Onsager's lower bound for Bi²⁰⁺

The bismuth ion Bi²⁰⁺ has 63 electrons and a fixed nucleus, with H = Σᵢ(−½∇ᵢ² − 83/rᵢ) + W (continuum, nonrelativistic, atomic units), where W sums 1/rᵢⱼ over 1953 pairs. Bound its lowest energy E by replacing W with a one-electron potential.

Bounds are rounded outwards (lower ones down, upper ones up). Gaps and percentages come from the printed numbers.

The Hartree–Fock determinant [Kr] 4d¹⁰ 4f¹⁴ 5s² 5p ²P° gives E ≤ −19948. Its repulsion, 6474, is a spherical Hartree energy of 6824 less X = 350 for exchange and self-interaction. Dropping W leaves hydrogenic shells with 2, 8, 18, 32 and 3 electrons, so E ≥ −83²(2/2 + 8/8 + 18/18 + 32/32 + 3/50) ≥ −27970.

Smear each electron into a unit cloud ∝ exp(−|x − xᵢ|²/s²). By Newton's theorem two clouds repel by at most 1/rᵢⱼ, and the 63 clouds minus any screening charge σ have positive Coulomb energy, a square that we drop. If σ is a sum of Gaussians with charges q and radii a,

W ≥ Σᵢu(rᵢ) − D,  u(r) = Σq erf(r/√(a² + s²))/r − 1/(√(2π)s),  D = ΣΣqq′/√(π(a² + a′²)).

The electrons are now independent, so E is at least the sum of the 63 lowest levels of −½∇² − 83/r + u, less D. One Gaussian, with q = 52.5, a = 0.19 and s = 0.054, makes u = 52.5 erf(r/√0.039016)/r − 1/(0.054√(2π)) and D = 52.5²/(0.19√(2π)) ≤ 5787.29. Sturm counts bound the levels from below, per electron: 1s² −3153.09, 2s² −583.35, 2p⁶ −579.29, 3s² −153.34, 3p⁶ −146.96, 3d¹⁰ −132.88, 4s² −62.11, 4p⁶ −58.51, 4d¹⁰ −50.90, 4f¹⁴ −38.72, 5s² −37.40, 5p −35.80, so E ≥ −15102.82 − 5787.29 ≥ −20891.

Mean radii run from 0.018 to 0.86, so let each electron take, at each r, the allowed s that makes u largest. Each row refits the parameters (the first four rows start from the later ones), and its gap is measured from −19948.

Gaussians in σ | total charge | allowed widths | E ≥ | gap | gap/X | seconds
1 | 52.5 | 0.054 | −20891 | 943 | 2.69 | 0.6
5 | 62.85 | 0.044 | −20586 | 638 | 1.82 | 0.5
5 | 62.8 | 0.026, 0.082 | −20385 | 437 | 1.25 | 0.9
5 | 62.93 | 0.021, 0.047, 0.11 | −20333 | 385 | 1.10 | 0.8
1 | 50.5 | all | −20718 | 770 | 2.20 | 0.4
2 | 60.5 | all | −20320 | 372 | 1.06 | 0.5
3 | 62.2 | all | −20288 | 340 | 0.971 | 2
4 | 62.5 | all | −20285 | 337 | 0.963 | 2
5 | 62.9 | all | −20284 | 336 | 0.960 | 2

Of the first row's gap, more Gaussians alone remove 32%, free widths alone 18%, and both 64%.

With the single width 0.044, (q, a) = (0.85, 0.044), (5.1, 0.057), (16, 0.12), (32.8, 0.33), (8.1, 0.57) gives D ≤ 6413.02 and, per electron, the lower bounds 1s² −3093.86, 2s² −549.56, 2p⁶ −539.19, 3s² −147.92, 3p⁶ −140.19, 3d¹⁰ −122.75, 4s² −51.31, 4p⁶ −47.63, 4d¹⁰ −40.11, 4f¹⁴ −29.64, 5s² −27.60, 5p −26.15, so E ≥ −14172.27 − 6413.02 ≥ −20586.

The last row's (q, a) = (1.6, 0.017), (5.4, 0.048), (14.8, 0.12), (32.7, 0.32), (8.4, 0.6) gives D ≤ 6713.54 (the unrounded sum of self-energies near 60.1, 242, 728, 1333, 46.9 and cross terms near 191, 220, 184, 25.3, 698, 616, 85.0, 1598, 229, 456). At a few radii, with one term for each Gaussian and the smeared electron's self-energy last, adding the terms as rounded:

r | best s | u(r) | screened charge 83 − ru
0.01 | 0.012 | 81 + 121 + 138 + 115 + 16 − 33 = 438 | 78.6
0.03 | 0.018 | 49 + 107 + 135 + 115 + 16 − 22 = 400 | 71.0
0.1 | 0.038 | 16.0 + 52.9 + 109.3 + 110.9 + 15.6 − 10.5 = 294.2 | 53.6
0.3 | 0.089 | 5.3 + 18.0 + 49.1 + 87.0 + 14.4 − 4.5 = 169.3 | 32.2
1 | 0.36 | 1.60 + 5.40 + 14.80 + 32.59 + 8.04 − 1.11 = 61.32 | 21.7

Its lowest levels, beside those of the bare nucleus:

subshell | electrons | −83²/2n² | level ≥ | running sum
1s | 2 | −3445 | −3022.56 | −6045.12
2s | 2 | −861 | −530.71 | −7106.54
2p | 6 | −861 | −513.76 | −10189.10
3s | 2 | −383 | −142.43 | −10473.96
3p | 6 | −383 | −134.01 | −11278.02
3d | 10 | −383 | −117.88 | −12456.82
4s | 2 | −215 | −46.24 | −12549.30
4p | 6 | −215 | −42.41 | −12803.76
4d | 10 | −215 | −35.20 | −13155.76
4f | 14 | −215 | −25.29 | −13509.82
5s | 2 | −138 | −20.68 | −13551.18
5p | 1 | −138 | −19.12 | −13570.30

So E ≥ −13570.30 − 6713.54 ≥ −20284, and the gap of 336 is 1.7% of the upper bound's size and 5.2% of the repulsion. Deleting each Gaussian in turn, without refitting, costs 60, 314, 1014, 1573 and 51.

Evaluating each step in the determinant splits the gap (uncertified):

source | first row | last row
smearing | 404 | 146
square: clouds about their spherical mean | 244 | 186
square: that mean minus σ | 243 | 1
the rest: orbital relaxation, mesh and rounding | 52 | 3

The hole energy, u minus the potential of σ, stands in for exchange. Per electron:

orbital | ⟨r⟩ | s there | exchange | hole energy | ratio
1s | 0.018 | 0.014 | −29.1 | −44.5 | 1.5
2s | 0.077 | 0.032 | −12.1 | −21.0 | 1.7
2p | 0.065 | 0.028 | −12.0 | −23.3 | 1.9
3s | 0.19 | 0.061 | −6.12 | −11.1 | 1.8
3p | 0.18 | 0.058 | −5.98 | −11.7 | 2.0
3d | 0.16 | 0.053 | −5.82 | −12.3 | 2.1
4s | 0.42 | 0.12 | −3.24 | −5.86 | 1.8
4p | 0.42 | 0.12 | −3.08 | −5.90 | 1.9
4d | 0.42 | 0.12 | −2.80 | −5.82 | 2.1
4f | 0.42 | 0.12 | −2.39 | −5.57 | 2.3
5s | 0.83 | 0.28 | −0.940 | −2.56 | 2.7
5p | 0.86 | 0.30 | −0.951 | −2.48 | 2.6

Summed over the determinant's electrons, hole energies overshoot exchange by 31, 86, 109, 97 and 4.8 in shells n = 1, 2, 3, 4 and 5. The gap is 18 times the 5p orbital's binding energy, 18.2, far too coarse for ionization energies.